Classical Heisenberg spins on the breathing pyrochlore lattice, with J₁, J₂ and J₃

The infinite breathing pyrochlore lattice has sites (0,0,0), (2,2,0), (2,0,2), (0,2,2), repeated with periods (5,5,0), (5,0,5) and (0,5,5), with metric R² = x² + y² + z². Each site has a classical unit vector S in three dimensions, and H = Σ J Sᵢ·Sⱼ, counting each pair once, with couplings labelled by symmetry class.

class | R² | example | pairs per site
1 | 8 | (0,0,0) to (2,2,0) | 3/2
2 | 18 | (−3,−3,0) to (0,0,0) | 3/2
3 | 38 | (0,0,0) to (5,−3,2) | 6

Bound the ground-state energy per site, E₀, for (J₁, J₂, J₃) = (−5, −2, 1), (−3, 1, −1), (4, 1, 1) and (−4, 1, 1).

Lower bounds given as decimals are rounded down. The field that saturates the spins is rounded up, and gaps come from the printed bounds.

The Luttinger–Tisza method relaxes |S| = 1 on every site to ⟨|S|²⟩ = 1 on average. The energy is then a quadratic form in Fourier modes, so E₀ ≥ min λ(k), where λ is the lowest eigenvalue of Λ = ½ Σ J e^(ik·r), summed over the separations r from one sublattice to another. Here k·r = ux + vy + wz, and the sublattices are those of (0,0,0), (0,2,2), (2,0,2) and (2,2,0). The nonzero upper entries are
Λ₁₂ = (1/2)J₁ e^(i(2v+2w)) + (1/2)J₂ e^(i(−3v−3w)) + (1/2)J₃(e^(i(5u+2v−3w)) + e^(i(5u−3v+2w)) + e^(i(−5u+2v−3w)) + e^(i(−5u−3v+2w)))
Λ₁₃ = (1/2)J₁ e^(i(2u+2w)) + (1/2)J₂ e^(i(−3u−3w)) + (1/2)J₃(e^(i(2u+5v−3w)) + e^(i(2u−5v−3w)) + e^(i(−3u+5v+2w)) + e^(i(−3u−5v+2w)))
Λ₁₄ = (1/2)J₁ e^(i(2u+2v)) + (1/2)J₂ e^(i(−3u−3v)) + (1/2)J₃(e^(i(2u−3v+5w)) + e^(i(2u−3v−5w)) + e^(i(−3u+2v+5w)) + e^(i(−3u+2v−5w)))
Λ₂₃ = (1/2)J₁ e^(i(2u−2v)) + (1/2)J₂ e^(i(−3u+3v)) + (1/2)J₃(e^(i(2u+3v+5w)) + e^(i(2u+3v−5w)) + e^(i(−3u−2v+5w)) + e^(i(−3u−2v−5w)))
Λ₂₄ = (1/2)J₁ e^(i(2u−2w)) + (1/2)J₂ e^(i(−3u+3w)) + (1/2)J₃(e^(i(2u+5v+3w)) + e^(i(2u−5v+3w)) + e^(i(−3u+5v−2w)) + e^(i(−3u−5v−2w)))
Λ₃₄ = (1/2)J₁ e^(i(2v−2w)) + (1/2)J₂ e^(i(−3v+3w)) + (1/2)J₃(e^(i(5u+2v+3w)) + e^(i(5u−3v−2w)) + e^(i(−5u+2v+3w)) + e^(i(−5u−3v−2w)))

Symmetric points of the zone, with some exact eigenvalues, are:
k₁ = (0°, 0°, 0°): (−J₁ − J₂ − 4J₃)/2 (×3), (3J₁ + 3J₂ + 12J₃)/2
k₂ = (36°, 0°, 0°): (3J₁ − J₂ − 4J₃)/2, (3J₂ − J₁ − 4J₃)/2, (4J₃ − J₁ − J₂)/2 (×2)
k₃ = (36°, 18°, 0°): (3J₁ − J₂ − 4J₃)/2, (3J₂ − J₁ − 4J₃)/2, (4J₃ − J₁ − J₂)/2 (×2)
k₄ = (18°, 18°, 18°): (−J₁ − J₂)/2 (×2), and two more

For (−5, −2, 1), in terms of each class's mean C = ⟨Sᵢ·Sⱼ⟩, the energy per site is E = −(15/2)C₁ − 3C₂ + 6C₃ ≥ −33/2. A squared sum of the spins a, b, c, … of a cluster is never negative, and averaging it over the cluster's symmetry images constrains these means. Brackets give the classes of its pairs. Elaborate squares can do better than simple ones, but are listed only where they match the best bound from λ.
On the tetrahedron a (−3,−3,0), b (0,0,0), c (2,0,2), d (0,2,2) [bc, bd, cd in class 1; ab in 2; ac, ad in 3], L₁ = ⟨|a − 2b + c + d|²⟩ = 7 − 6C₁ − 4C₂ + 4C₃ ≥ 0.
On the tetrahedron a (−3,0,−3), b (−3,−3,0), c (0,0,0), d (0,2,2) [cd in 1; ab, ac, bc in 2; ad, bd in 3], L₂ = ⟨|a + b − c + 2d|²⟩ = 7 − 4C₁ − 2C₂ + 8C₃ ≥ 0. So E + 19/2 = (1/2)L₁ + (1/2)L₂ + (5/2)(1 − C₁) ≥ 0.
In floating point, λ = −9/2, −17/2, −17/2, −7.8589 at the symmetric points. The least found is −17/2, at k₂ and k₃. A grid of N steps along each reciprocal period misses at most B(2π/N)²/8, where B sums bounds on Λ's second derivatives in those phases. With B = 288/25, the grids N = 8, 64, 256 (refined only where needed, in interval arithmetic) each have the least λ = −17/2, and so prove E₀ ≥ −9.39, −8.514, −8.5009, in 10 s.
Collinear spins at azimuth k·r + φ on the site at r (one φ for each sublattice), with k = (0°, 0°, 36°), φ = (0°, −72°, −72°, 0°), all at polar angle 90° (as whenever none is given), have C = (1, −1/3, −1/3) and E = −17/2. So −8.5009 ≤ E₀ ≤ −17/2. Relative to the size of the upper bound, the gaps were 94% (bonds), 12% (squares) and 0.011% (Luttinger–Tisza, all from the grid and rounding). The lower bound used only ⟨|S|²⟩ = 1, so it holds for every mode. The uniform mode has eigenvalue −9/2, so at magnetization M, E ≥ −8.5009 + 4.0009M², and a field h ≥ 8.01, which adds −hM, saturates the spins.

For (−3, 1, −1), E = −(9/2)C₁ + (3/2)C₂ − 6C₃ ≥ −12.
On (−5,2,−3), (−3,−3,0), (0,0,0) [bc in 2; ab, ac in 3], ⟨|b + c − 2a|²⟩ = 6 + 2C₂ − 8C₃, so L₃ = 3 + C₂ − 4C₃ ≥ 0. So E + 9 = (3/2)L₃ + (9/2)(1 − C₁) ≥ 0.
Here λ = −9, −3, −3, −4.6056 at the symmetric points. The least found is −9, at k₁.
Collinear spins with k = (0°, 0°, 0°), φ = (0°, 0°, 0°, 0°) have C = (1, 1, 1) and E = −9. So E₀ = −9. The gaps were 33% (bonds) and 0 (squares).

For (4, 1, 1), E = 6C₁ + (3/2)C₂ + 6C₃ ≥ −27/2.
On a (−3,0,−3), b (−5,2,−3), c (0,0,0), d (−5,5,0), e (0,2,2), f (−3,5,2) [ab, ce, df in 1; ac, bd, ef in 2; ad, ae, bc, bf, cf, de in 3; af, be, cd in a further class 4, with R² = 50], ⟨|a − b − c + d + e − f|²⟩ = 6 − 6C₁ − 6C₂ + 12C₃ − 6C₄, so 1 − C₁ − C₂ + 2C₃ − C₄ ≥ 0. On a (0,−3,−3), b (5,2,−3), c (0,0,0), d (2,2,0), e (5,−3,2), f (2,0,2) [cd, cf, df in 1; ac, bd, ef in 2; ad, af, bc, bf, ce, de in 3; ab, ae, be in 4], ⟨|a + b + 3c + 3d + e + 3f|²⟩ = 30 + 54C₁ + 18C₂ + 36C₃ + 6C₄, so 5 + 9C₁ + 3C₂ + 6C₃ + C₄ ≥ 0. Adding these two cancels C₄ and leaves 6 + 8C₁ + 2C₂ + 8C₃ ≥ 0, or L₄ = 3 + 4C₁ + C₂ + 4C₃ ≥ 0. So E + 9/2 = (3/2)L₄ ≥ 0.
Here λ = −9/2, −5/2, −5/2, −5/2 at the symmetric points. The least found is −9/2, at k₁.
Collinear spins with k = (0°, 0°, 0°), φ = (0°, 180°, 180°, 0°) have C = (−1/3, −1/3, −1/3) and E = −9/2. So E₀ = −9/2. The gaps were 200% (bonds) and 0 (squares).

For (−4, 1, 1), E = −6C₁ + (3/2)C₂ + 6C₃ ≥ −27/2.
On the regular tetrahedron a (0,−3,−3), b (−3,0,−3), c (−3,−3,0), d (0,0,0) [all pairs in class 2], ⟨|a + b + c + d|²⟩ = 4 + 12C₂, so L₅ = 1 + 3C₂ ≥ 0.
On a (0,−3,−3), b (7,0,−3), c (5,−5,0), d (0,0,0), e (2,2,0), f (2,0,2) [de, df, ef in 1; ad in 2; ac, ae, af, bc, be, cf in 3; bf, cd in 4; ab, bd, ce in a further class 5, with R² = 58], ⟨|a + b + c − 2d + e + 2f|²⟩ = 12 − 8C₁ − 4C₂ + 16C₃, so L₆ = 3 − 2C₁ − C₂ + 4C₃ ≥ 0. So E + 17/2 = L₅ + (3/2)L₆ + 3(1 − C₁) ≥ 0.
Here λ = −1/2, −17/2, −17/2, −6.0826 at the symmetric points. The least found is −17/2, at k₂ and k₃.
Collinear spins with k = (0°, 0°, −36°), φ = (0°, 72°, 72°, 0°) have C = (1, −1/3, −1/3) and E = −17/2. So E₀ = −17/2. The gaps were 59% (bonds) and 0 (squares).